Choosing moments to bound the energy of a seven-site cluster with nine bonds in the Hubbard model

The seven sites have one orbital each, and the nine bonds are 1–2–3–4–5, 1–5, 1–7, 2–6, 2–7 and 4–6. The Hamiltonian is H = −t Σ hᵢⱼ + Σ εᵢnᵢ + U Σ nᵢ↑nᵢ↓, where hᵢⱼ = Σσ (c†ᵢσ cⱼσ + h.c.) hops along a bond. Here t = 1 and U = 12, so energies are in units of t. The site energy εᵢ is 2 on site 1, and 0 elsewhere.

E₀ is the lowest energy of this finite lattice model with six electrons. Which of 10 families of constraints raise a lower bound on it most?

Bounds are rounded outwards (lower ones down, upper ones up). Unless stated otherwise, gaps and percentages come from the printed numbers.

The one-electron levels are −2.485, −1.107, −0.483, 0, 0.922, 2.233 and 2.920, so six free electrons close a shell below a gap of 0.483, at a total of −8.15. With the interaction, the best determinant found, with Sᶻ = 1, gives E₀ ≤ −2.0458, and a Lanczos vector of spin 1 over 1225 determinants gives E₀ ≤ −2.7401. Their difference, 0.6943, serves as the correlation energy.

A ground state makes the matrix ⟨A†B⟩ positive semidefinite for A, B in any list of operators, and has ⟨A†(Σnᵢ − 6)⟩ = 0, so the least ⟨H⟩ under these conditions is a lower bound. The first list has 1, cᵢσ, nᵢ, nᵢ↑nᵢ↓, cᵢ↑cᵢ↓, the spins Sᵢ and their adjoints. Averaging over spin rotations and the symmetry (3↔6) leaves 123 unknown moments, and the bound is −7.8986. No state has the optimal moments found. They make site 2 empty, single and double with probabilities p₀ = 0.000, p₁ = 1.000 and p₂ = 0.000, for which Cauchy–Schwarz limits √(⟨h₁₂⟩² + ⟨h₂₃⟩² + ⟨h₂₆⟩² + ⟨h₂₇⟩²) to √(8p₁)(√p₀ + √p₂) = 0.00, yet they have √(0.617² + 0.853² + 0.853² + 1.323²) = 1.89.

At site 1 the equations of motion are
  [c₁↑, H] = 2c₁↑ − c₂↑ − c₅↑ − c₇↑ + 12n₁↓c₁↑,
  [n₁↓c₁↑, H] = 14n₁↓c₁↑ − (n₁↓c₂↑ − S⁻₁c₂↓ + c†₂↓c₁↑c₁↓) − (n₁↓c₅↑ − S⁻₁c₅↓ + c†₅↓c₁↑c₁↓) − (n₁↓c₇↑ − S⁻₁c₇↓ + c†₇↓c₁↑c₁↓).
They suggest some of these 10 candidates, each taken together with adjoints, spin-rotated images and i ↔ j:
- Hubbard operators: nᵢ↓cᵢ↑ on the 7 sites
- bond hops: c†ᵢσ cⱼσ′ on the 9 bonds
- spin-dressed electrons: Sᶻᵢcⱼ↑ + S⁻ᵢcⱼ↓ on the 9 bonds
- pair-dressed holes: c†ⱼ↓cᵢ↑cᵢ↓ on the 9 bonds
- spin-3/2 operators: S⁺ᵢcⱼ↓ on the 9 bonds
- spin-dressed Hubbard operators: Sᶻᵢ(nⱼ↓ − ½)cⱼ↑ + S⁻ᵢ(nⱼ↑ − ½)cⱼ↓ on the 9 bonds
- distant spin dressings: Sᶻᵢcₖ↑ + S⁻ᵢcₖ↓ on the 11 pairs i, k two bonds apart
- distant pairs: cᵢσ cₖσ′ on the 11 pairs i, k two bonds apart
- two-site density matrices: ρ ⪰ 0 on the 9 bonds
- three-site density matrices: ρ ⪰ 0 on the 14 connected triples

Each round tries every candidate left. The table gives the share of the remaining gap that it closes, and the best is kept. A row ends when its family is kept. We stop after six rounds. Figures for sets whose bounds aren't printed use unrounded values.

candidate | round 1 | round 2 | round 3 | round 4 | round 5 | round 6
Hubbard operators | 77% | 50%
bond hops | 62% | 33% | 12% | 0% | 0% | 0.4%
spin-dressed electrons | 0% | 45% | 54%
pair-dressed holes | 44% | 5% | 9% | 10% | 8% | 9%
spin-3/2 operators | 0% | 11% | 1% | <0.1% | 0% | 0%
spin-dressed Hubbard operators | 0% | 24% | 35% | 46%
distant spin dressings | 0% | 4% | 15% | 23% | 32%
distant pairs | 1% | 7% | 0.2% | 0% | 0% | 0%
two-site density matrices | 49% | 0% | 0% | 0% | 0% | 0%
three-site density matrices | 83%

round | added | moments | largest block | seconds for the kept set | E₀ ≥ | gap/correlation energy
1 | three-site density matrices | 795 | 12 | 0.8 | −3.6226 | 127%
2 | Hubbard operators | 798 | 12 | 0.8 | −3.1819 | 64%
3 | spin-dressed electrons | 890 | 26 | 1 | −2.9450 | 30%
4 | spin-dressed Hubbard operators | 1078 | 40 | 1.8 | −2.8514 | 16%
5 | distant spin dressings | 1518 | 55 | 4.2 | −2.8158 | 11%
6 | pair-dressed holes | 1886 | 69 | 4.2 | −2.8092 | 10%

The spin-dressed electrons work together with the three-site density matrices: they raise the bound by under 0.001 in round 1, but by 0.401 in round 2. Once the three-site density matrices are in, the gain from Hubbard operators falls from 3.985 to 0.4407. Leaving one family out of the final set multiplies its gap by 1.96 (three-site density matrices), 4.1 (Hubbard operators), 2.8 (spin-dressed electrons), 2.0 (spin-dressed Hubbard operators), 1.48 (distant spin dressings) and 1.10 (pair-dressed holes).

Here are some uncertified moments of the optima found, beside the symmetry-averaged trial state's.

moment | round 1 | round 2 | round 6 | trial state
⟨n₁⟩ | 0.517 | 0.464 | 0.465 | 0.435
⟨n₂⟩ | 0.869 | 0.853 | 0.835 | 0.831
⟨n₃⟩ | 0.943 | 0.966 | 0.968 | 0.977
⟨n₄⟩ | 0.957 | 0.958 | 0.968 | 0.981
⟨n₅⟩ | 0.910 | 0.923 | 0.927 | 0.937
⟨n₁↑n₁↓⟩ | 0.011 | 0.008 | 0.007 | 0.007
⟨n₂↑n₂↓⟩ | 0.034 | 0.028 | 0.023 | 0.023
⟨n₃↑n₃↓⟩ | 0.020 | 0.015 | 0.012 | 0.012
⟨n₄↑n₄↓⟩ | 0.037 | 0.028 | 0.023 | 0.024
⟨n₅↑n₅↓⟩ | 0.021 | 0.014 | 0.011 | 0.011
⟨h₁₂⟩ | 0.823 | 0.776 | 0.782 | 0.813
⟨h₁₅⟩ | 0.695 | 0.563 | 0.513 | 0.465
⟨h₁₇⟩ | 0.831 | 0.810 | 0.788 | 0.797
⟨h₂₃⟩ | 0.683 | 0.505 | 0.376 | 0.324
⟨h₂₇⟩ | 0.810 | 0.768 | 0.783 | 0.828
⟨S₁·S₂⟩ | −0.135 | −0.090 | −0.090 | −0.098
⟨S₁·S₅⟩ | −0.163 | −0.080 | −0.042 | −0.014
⟨S₁·S₇⟩ | −0.220 | −0.197 | −0.179 | −0.154
⟨S₂·S₃⟩ | −0.371 | −0.312 | −0.131 | −0.096

The mean occupations per one-electron orbital, each rounded on its own, are:

level | round 1 | round 2 | round 6 | trial state
−2.485 | 1.954 | 1.647 | 1.530 | 1.519
−1.107 | 1.462 | 1.383 | 1.385 | 1.398
−0.483 | 1.046 | 1.131 | 1.035 | 0.992
0.000 | 0.890 | 0.944 | 0.995 | 1.000
0.922 | 0.094 | 0.437 | 0.514 | 0.527
2.233 | 0.423 | 0.366 | 0.439 | 0.478
2.920 | 0.130 | 0.093 | 0.103 | 0.086

With the multipliers checked in interval arithmetic, the families kept give −2.8092 ≤ E₀ ≤ −2.7401. For other values of U, here is the bracket with the first list and Hubbard operators, and the share of it that one more family closes.

U | −8 | −2 | 1 | 2 | 4 | 8 | 16
E₀ ≤ | −26.251 | −11.556 | −6.822 | −5.812 | −4.592 | −3.324 | −2.416
E₀ ≥ | −26.979 | −11.878 | −7.008 | −6.352 | −5.438 | −4.433 | −3.604
bond hops | 6% | 1% | 11% | 3% | 2% | 4% | 4%
spin-dressed electrons | 14% | 23% | 72% | 64% | 63% | 62% | 63%
pair-dressed holes | 28% | 21% | 13% | 6% | 5% | 4% | 2%
spin-3/2 operators | 0% | 0% | 0% | 0% | 0% | 0% | 0%
spin-dressed Hubbard operators | 14% | 12% | 16% | 10% | 14% | 21% | 33%
distant spin dressings | 7% | 25% | 61% | 45% | 39% | 33% | 29%
distant pairs | 0% | 0% | 0% | 0% | 0% | 0% | 0%
two-site density matrices | 0.1% | 0.2% | 1% | 1% | 3% | 16% | 42%
three-site density matrices | 41% | 35% | 50% | 38% | 42% | 53% | 69%